Error bounds on the dipole moment μ_y of methyl vinyl ether

Methyl vinyl ether, C₃H₆O, has the SMILES C=COC, whose order numbers its heavy atoms. The conformer taken has these (x, y, z) in Å and their images under x → −x: C1 (0, −0.25, −1.45), C2 (0, 0.85, −0.69), O3 (0, 0.95, 0.66), C4 (0, −0.27, 1.39), H on C1 (0, −1.26, −1.04), H on C1 (0, −0.15, −2.52), H on C2 (0, 1.85, −1.13), H on C4 (0, 0.01, 2.45), H on C4 (0.89, −0.86, 1.16). Ĥ is the Coulomb Hamiltonian of 24 electrons (8 more are frozen) in 14 orbitals: 5a′² 6a′² 7a′² 8a′² 9a′² 10a′² 1a″² 11a′² 12a′² 2a″² 13a′² 3a″² of Hartree–Fock (RHF) in cc-pVDZ, and the lowest 2 of the 10 virtual combinations closest to the STO-3G space. Its rounded integrals define a finite-basis problem, not the continuum one. Energies are in mEh, with totals counted from E(RHF) = −191.931 Eh. The Fock levels are 5a′ −1408 (67% on O3), 6a′ −1027, 7a′ −950 (33% on C4), 8a′ −773 (33% on H), 9a′ −692 (27% on O3), 10a′ −650 (29% on C1), 1a″ −648 (38% on O3), 11a′ −570 (39% on H), 12a′ −528 (46% on H), 2a″ −499 (35% on O3), 13a′ −498 (44% on O3), 3a″ −341 (54% on C1), 4a″ 306 (52% on C2) and 14a′ 501 (35% on C4). Percentages are uncertified weights of orbitals on atoms (all H together) and, below, of vectors in excitations i → a of the RHF determinant (only the largest are listed).

ψ is the lowest of 1665 ¹A′ states (in Cs), and A is the dipole moment μ_y, Σqy over all charges q, about the centre of nuclear charge (in D). Operators are projected on these states. Enclose ⟨A⟩ in ψ from the means E, a and standard deviations σ, Δ of Ĥ, A in trial states φ: the normalized Møller–Plesset wavefunctions through a given order. A sharp floor under the second level may be used. Bounds are rounded outwards. Widths are taken from the printed bounds; other table entries, intermediate steps and diagnostics use unrounded values.

As an exception, ratios quoted in the text come from the printed numbers. Bounds on sin θ and the margin after ± are rounded up, and the worst-case cos θ down.

The one-electron matrix of A has the rounded eigenvalues −6.12, −4.91, −3.2, −2.96, −2.74, −1.71, −0.28, 0.44, 2.04, 2.22, 2.42, 4.06, 4.98, 5.9, and the frozen electrons add −2.32. Filling the unrounded ones from either end with 12 pairs gives A₋ = −23.8 ≤ A ≤ A₊ = 20.1. Shell by shell, RHF gives −2.317 (frozen electrons) − 2×2.504 (5a′) − 2×0.229 (6a′) + 2×1.570 (7a′) + 2×0.216 (8a′) − 2×1.537 (9a′) + 2×1.231 (10a′) + 2×0.386 (1a″) + 2×1.248 (11a′) + 2×0.536 (12a′) + 2×0.620 (2a″) − 2×0.979 (13a′) + 2×0.120 (3a″) ≈ −0.96. The determinant's Δ² = 2×2.39² (3a″ → 4a″) + 2×1.43² (10a′ → 14a′) + 2×0.980² (11a′ → 14a′) + 2×0.877² (2a″ → 4a″) + 2×0.557² (8a′ → 14a′) + 2×0.383² (12a′ → 14a′) + … ≈ 4.49², and its σ² = 228² is 25% 3a″² → 4a″², 10% 5a′² → 14a′² and 5.2% 5a′ 13a′ → 14a′². The second ¹A′ level (86% 3a″ → 4a″), rounded down, is β = 397. A verified Cholesky factorization of Ĥ − β plus a rank-one term proves that only ψ lies below it (this step needs the whole matrix, and is not timed below).

Write ψ = φ cos θ + χ sin θ, with χ ⊥ φ. Any admixture of levels above β adds to the spread of φ's energy, so (Temple, Eckart) tan θ ≤ σ/(β − E), which for order 1 is 74.03/(397 + 33.9): at worst, sin θ = 0.1694 and cos θ = 0.9855. If B ⪰ 0 has mean b in φ, Cauchy–Schwarz gives ⟨B⟩ ≥ ⟨ψ|B|φ⟩²/b ≥ (b cos θ − Δ sin θ)²/b for a positive bracket (Weinhold). Here a = −0.96 and Δ = 4.105. For B = A + 23.8 the bracket is 22.84×0.9855 − 4.105×0.1694 = 21.81, so ⟨A⟩ ≥ −23.8 + 21.81²/22.84 ≈ −3.0. For B = 20.1 − A the bracket is 21.06×0.9855 − 4.105×0.1694 = 20.06, so ⟨A⟩ ≤ 20.1 − 20.06²/21.06 ≈ 1.0. Without Δ, the bound a ± (A₊ − A₋) sin θ = −0.96 ± 7.44 is 3.7 times as wide.

The same steps for each trial state, with the milliseconds taken to find it, give:
φ | dimension | ms | E | σ | a | Δ | sin θ ≤ | lower | upper
RHF | 1 | <0.1 | 0.0 | 228 | −0.96 | 4.49 | 0.498 | −10.3 | 7.9
order 1 | 169 | 2 | −33.9 | 74.0 | −0.96 | 4.11 | 0.170 | −3.0 | 1.0
order 2 | 1665 | 4 | −38.3 | 30.0 | −0.99 | 3.97 | 0.0687 | −1.7 | −0.3
order 3 | 1665 | 6 | −39.0 | 13.1 | −1.02 | 3.92 | 0.0300 | −1.28 | −0.76
order 4 | 1665 | 8 | −39.2 | 5.62 | −1.03 | 3.90 | 0.0129 | −1.14 | −0.92
order 6 | 1665 | 12 | −39.2 | 0.979 | −1.040 | 3.88 | 0.00225 | −1.058 | −1.022
order 8 | 1665 | 15 | −39.2 | 0.149 | −1.0411 | 3.88 | 0.000342 | −1.0438 | −1.0384

The RHF value, −0.96224, is first excluded by order 6, and order 8 proves that correlation in this space lowers ⟨A⟩ by 0.0761 to 0.0816 D. ⟨A⟩ is negative, as order 2 is the first to prove. The width at order 8 is 6.8% of 0.0789, the distance from RHF's −0.9622 to the uncertified true −1.0411.

Diagonalization (uncertified) gives E₀ = −39.22 and ⟨A⟩ = −1.04111, and locates the slack. For some of the trial states, the table compares the bound on sin θ that an exact E₀ would allow with the true value, and then shows what the error χ is made of and how much it changes ⟨A⟩:
φ | E − E₀ | Eckart's √((E − E₀)/(β − E₀)) | true sin θ | χ | unsigned cosine of χ and (A − a)φ | linear term, sin 2θ ⟨χ, Aφ⟩ | ⟨A⟩ − a
order 1 | 5.3 | 0.12 | 0.080 | 87% doubles | 0.12 | −0.080 | −0.078
order 2 | 0.94 | 0.047 | 0.035 | 81% doubles | 0.20 | −0.054 | −0.052
order 3 | 0.17 | 0.020 | 0.015 | 75% doubles | 0.22 | −0.025 | −0.025
order 4 | 0.030 | 0.0084 | 0.0062 | 71% doubles | 0.22 | −0.011 | −0.011
order 6 | 0.00076 | 0.0014 | 0.00092 | 62% doubles | 0.17 | −0.0012 | −0.0012

At order 2, the bound on sin θ is 2.0 times the truth: it allows for an error only 436 above E₀, while the root-mean-square excitation is 868. For order 2, (A − a)φ is 97% singles and χ mainly doubles, and taking the two as parallel overstates the linear term 5.0-fold.

With order 8's sin θ ≤ 0.000342, other observables are bounded too:
observable | range | RHF | a | Δ | lower | upper
electron repulsion, Σ1/r_ij over pairs of the 24 active electrons (in Eh) | [83.3, 96.5] | 87.1873 | 87.1410 | 1.36 | 87.1401 | 87.1420
number of promoted electrons, the total occupation of the orbitals that RHF leaves empty | [0, 4] | 0 | 0.07507 | 0.382 | 0.07481 | 0.07534

Varying C2–O3 (moving its two sides rigidly), with new orbitals, order 8 gives:
C2–O3 | β − E | σ | sin θ ≤ | range | a | Δ | lower | upper
1.20 Å | 435 | 0.220 | 0.000506 | [−24, 20.2] | −0.7473 | 4.29 | −0.7517 | −0.7429
1.35 Å | 436 | 0.149 | 0.000342 | [−23.8, 20.1] | −1.0411 | 3.88 | −1.0438 | −1.0384
1.60 Å | 390 | 0.884 | 0.00227 | [−27.3, 16.2] | −1.274 | 3.33 | −1.290 | −1.258
1.80 Å | 334 | 3.11 | 0.00933 | [−27.9, 15.5] | −1.36 | 3.28 | −1.43 | −1.29
2.20 Å | 224 | 10.0 | 0.0446 | [−28.2, 15.1] | −1.37 | 3.33 | −1.73 | −1.04

So ⟨A⟩ falls at each step up to 1.60 Å.